Cutting a seven-site cluster with 10 bonds into fragments: lower bounds in the Hubbard model

The seven sites have one orbital each, and the 10 bonds are 1–2–3–4–5–6, 1–7, 3–5, 3–6, 3–7 and 4–6. The Hamiltonian is H = −t Σ hᵢⱼ + U Σ nᵢ↑nᵢ↓, where hᵢⱼ = Σσ (c†ᵢσ cⱼσ + h.c.) hops along a bond. Here t = 1 and U = 12, so energies are in units of t.

We bound E₀, the lowest energy of this finite lattice model with eight electrons, using interacting pieces of at most six sites.

Bounds are rounded outwards (lower ones down, upper ones up). Gaps and percentages come from the printed numbers.

From above, the best determinant found, with Sᶻ = 1, gives 8.332 and a Lanczos vector of spin 1 over 1225 determinants gives E₀ ≤ 7.997, with a hopping energy of −4.75. For a lower bound, put xᵢ = nᵢ − 1 and qᵢ = xᵢ²/2. Since Σxᵢ = 1, the on-site terms equal 12Σqᵢ + 6, and any multiple μ(Σxᵢ − 1) can be subtracted. If H is cut into pieces, E₀ is at least the sum of their lowest eigenvalues, each taken over all electron numbers N and spins S (Anderson's bound).

Start with the stars (a site and its neighbours). A piece that lies inside a larger one is dropped. Each term is shared equally among those of the four pieces that contain it. Here μ = 4.2, which leaves a constant of 10.2. Like pieces share a row.

piece | how many | N, S | energy ≥
−0.5(h₁₂ + h₂₃) + 4(q₁ + q₂ + q₃) − 1.4(x₁ + x₂ + x₃) | 3 | 3, 1/2 | −0.354
−0.5(h₂₃ + h₃₇) − (h₃₄ + h₃₅ + h₃₆ + h₄₅ + h₄₆ + h₅₆) + 4(q₂ + q₃ + q₇) + 12(q₄ + q₅ + q₆) − 1.4(x₂ + x₃ + x₇) − 4.2(x₄ + x₅ + x₆) | 1 | 7, 1/2 | −2.009

So E₀ ≥ 10.2 − 3×0.354 − 2.009 = 7.129. The pieces' ground states disagree: ⟨q₃⟩ is 0.020 in {1, 2, 3} but 0.191 in {2, 3, 4, 5, 6, 7} (the symmetry-averaged trial state has 0.139). Moving a little of a term to the piece where it contributes the higher energy raises the sum.

The next table tunes the shares, then adds a free-electron piece that spans the whole graph (its minimum is −Σ|one-electron levels|), and then lets overlapping pieces trade terms Sᵢ·Sⱼ, xᵢxⱼ and longer hops that cancel in the sum. Each entry has its own tuned μ.

pieces | how many | sites in each | equal | tuned | free piece | trades | gap/hopping energy | seconds
bonds | 10 | 2 | 2.821 | 3.011 | 5.553 | 5.553 | 51% | 0.4
stars | 4 | 3–6 | 7.198 | 7.584 | 7.584 | 7.661 | 7.1% | 4.2
connected triples | 14 | 3 | 5.887 | 6.843 | 6.868 | 6.925 | 23% | 0.7
triangles and squares | 5 | 3–4 | 7.206 | 7.396 | 7.503 | 7.508 | 10% | 0.5
connected sets of four | 17 | 4 | 6.107 | 7.863 | 7.863 | 7.863 | 2.8% | 1.9
fused triangles and squares (joined in pairs where they share a bond) | 2 | 4 | 7.707 | 7.863 | 7.863 | 7.863 | 2.8% | 0.4

For the connected sets of four, the three steps remove 93%, 0% and 0% of the equal shares' gap.

Here is a whole certificate on the fused triangles and squares, with the shares from the column “tuned” rounded. Here μ = 4.13, which leaves a constant of 10.13. A piece's slack is its mean in the trial state less its bound.

piece | copies | N, S | energy ≥ | slack
−(h₁₂ + h₁₇ + h₂₃ + h₃₇) + 12(q₁ + q₂ + q₇) + 7.07q₃ − 4.13(x₁ + x₂ + x₇) − 3.2x₃ | 1 | 5, 1/2 | −1.049 | 0.079
−(h₃₄ + h₃₅ + h₃₆ + h₄₅ + h₄₆ + h₅₆) + 4.93q₃ + 12(q₄ + q₅ + q₆) − 0.93x₃ − 4.13(x₄ + x₅ + x₆) | 1 | 5, 3/2 | −1.220 | 0.057

So E₀ ≥ 10.13 − 1.049 − 1.220 = 7.861. The slacks add up to 0.136, which is this certificate's gap, and 58% of that lies in the piece on {1, 2, 3, 7}. The best entry in the table of all the cuts gives 7.863 ≤ E₀ ≤ 7.997.